Stretching zero-point energy of ditellane

Consider the 3 bonds of ditellane (SMILES [TeH][TeH]), with the dihedral H–Te–Te–H near 90°, leaving out all other motion: 1 is Te–Te (2.734 Å, a = 1.27 Å⁻¹); 2 and 3 are Te–H (1.668 Å, a = 1.49 Å⁻¹). With Δrᵢ a bond's extension and aᵢ its Morse parameter, let xᵢ = aᵢΔrᵢ ∈ ℝ, pᵢ = −i∂/∂xᵢ and yᵢ = 1 − exp(−xᵢ). Wilson's kinetic matrix and B3LYP/def2-TZVPP force constants, rounded and without couplings under 0.4%, give symmetric matrices g and f. In cm⁻¹, H = p·gp + y·fy, with

p·gp = 0.419p₁² + 37.4(p₂² + p₃²) − 0.05(p₁p₂ + p₁p₃),
y·fy = 22300y₁² + 29000(y₂² + y₃²) + 950(y₁y₂ + y₁y₃).

Bound its lowest eigenvalue E. All claims are about this model, not about experiment.

Bounds, including any figure marked "at least", are rounded outwards (lower ones down, upper ones up); within lower bounds, ε and d·η/2 are rounded up, and the bonds' energies down, while the full N is shrunk slightly. The percentages below come from the printed numbers.

Uncoupled, each bond would be a Morse oscillator with energy √(gᵢᵢfᵢᵢ) − gᵢᵢ/4, in all 96.558066 + 2·1032.091309 = 2160.740684. Since |2gᵢⱼpᵢpⱼ| ≤ ε(gᵢᵢpᵢ² + gⱼⱼpⱼ²) for ε = |gᵢⱼ|/√(gᵢᵢgⱼⱼ), and likewise for f, paying for the cross terms leaves the shares (0.986, 0.993, 0.993) of the gᵢᵢ and (0.962, 0.981, 0.981) of the fᵢᵢ. So E ≥ 94.03 + 2·1018.59 = 2131.21, and with one quantum in bond 1 the next level is at least 2318.67.

Completing a square with any vector field F(x) gives p·gp ≥ div F − F·g⁻¹F. Take F = N(y − η) for a matrix N with diagonal d, so that div F = Σdᵢ(1 − yᵢ), and put η = f⁻¹d/2. What remains is a quadratic form, and

E ≥ tr N − d·η/2 whenever f − Nᵀg⁻¹N ⪰ 0.

For N = diag(92.7, 1039.3, 1039.3) that matrix has the pivots 1790, 60.3, 2.86, and E ≥ 2171.3 − 18.67. The choice N = √(gf) makes the matrix vanish. Its trace is half the sum of the harmonic frequencies 193.3, 2082.8, 2082.9, which before their rounding is at least 2179.490172. It has d = (96.61, 1041.44, 1041.44) and η = (0.00140, 0.0179, 0.0179), whose unrounded values give d·η/2 ≤ 18.743733. A rounded version that passes the test exactly is N = [96.61, −0.46, −0.46; 15.12, 1041.42, 0; 15.12, 0, 1041.42], which gives 2160.706.

From above, take the product of exp(−bᵢ(1 − mᵢ)xᵢ + bᵢyᵢ), with b = (230.7, 27.85, 27.85) and means ⟨y⟩ = m = (0.0014, 0.0179, 0.0179). Its energy is 1071.2095 (kinetic) + 1070.9170 (variances) + 18.6751 (m·fm). Ritz's method multiplies it by polynomials in y. Each distance below is to the best opposite bound, 2160.746490 or 2160.746492, relative to the anharmonic correction 18.743733.

method | bound | distance | time
N diagonal | ≥ 2152.63 | 43% | 20 ms
N on bonds that meet (7 entries) | ≥ 2160.7439 | 0.014% | 20 ms
N full (9 entries) | ≥ 2160.746439 | 0.00028% | 5 ms
degree 0 (1 function) | ≤ 2160.802 | 0.30% | 20 ms
degree 2 (10 functions) | ≤ 2160.74737 | 0.0047% | 20 ms
degree 4 (35 functions) | ≤ 2160.746493 | 1.6×10⁻⁵% | 20 ms
degree 6 (84 functions) | ≤ 2160.746492 | 1.1×10⁻⁵% | 20 ms

Temple's inequality, with the variance 0.0001017 at degree 6 and the next level's bound 2318.67, gives E ≥ 2160.746490. That beats the full N. So 2160.746490 ≤ E ≤ 2160.746492 for ditellane, and the uncoupled value is too low by at least 0.0058.

Forcing some entries of N to zero, and maximizing its trace again, shows what the 2 kinds of pair with the largest |NᵢⱼNⱼᵢ| are worth; the loss is the fall in the lower bound. Couplings are relative to the geometric mean of the diagonal, and the correlation of the y's is the Ritz state's.

pairs | bonds | in g | in f | correlation | loss
(1,2) (1,3) | Te–Te, Te–H | −0.006 | 0.019 | −0.007 | 5.6
(2,3) | Te–H, Te–H | 0 | 0 | 4×10⁻⁵ | <0.3

For other masses, recalculate the full N, and the Ritz value at degree 6 with b and m adapted to the new g. A deuteron on bond 2 makes g₂₂ = 18.85 and 1863.2883 ≤ E ≤ 1863.2885.

Gaps and ratios use the printed bounds unless stated. Intermediate decimals and uncertified values are each rounded from full precision. The final lower bound is from Temple's inequality. The rounded N that is printed proves less.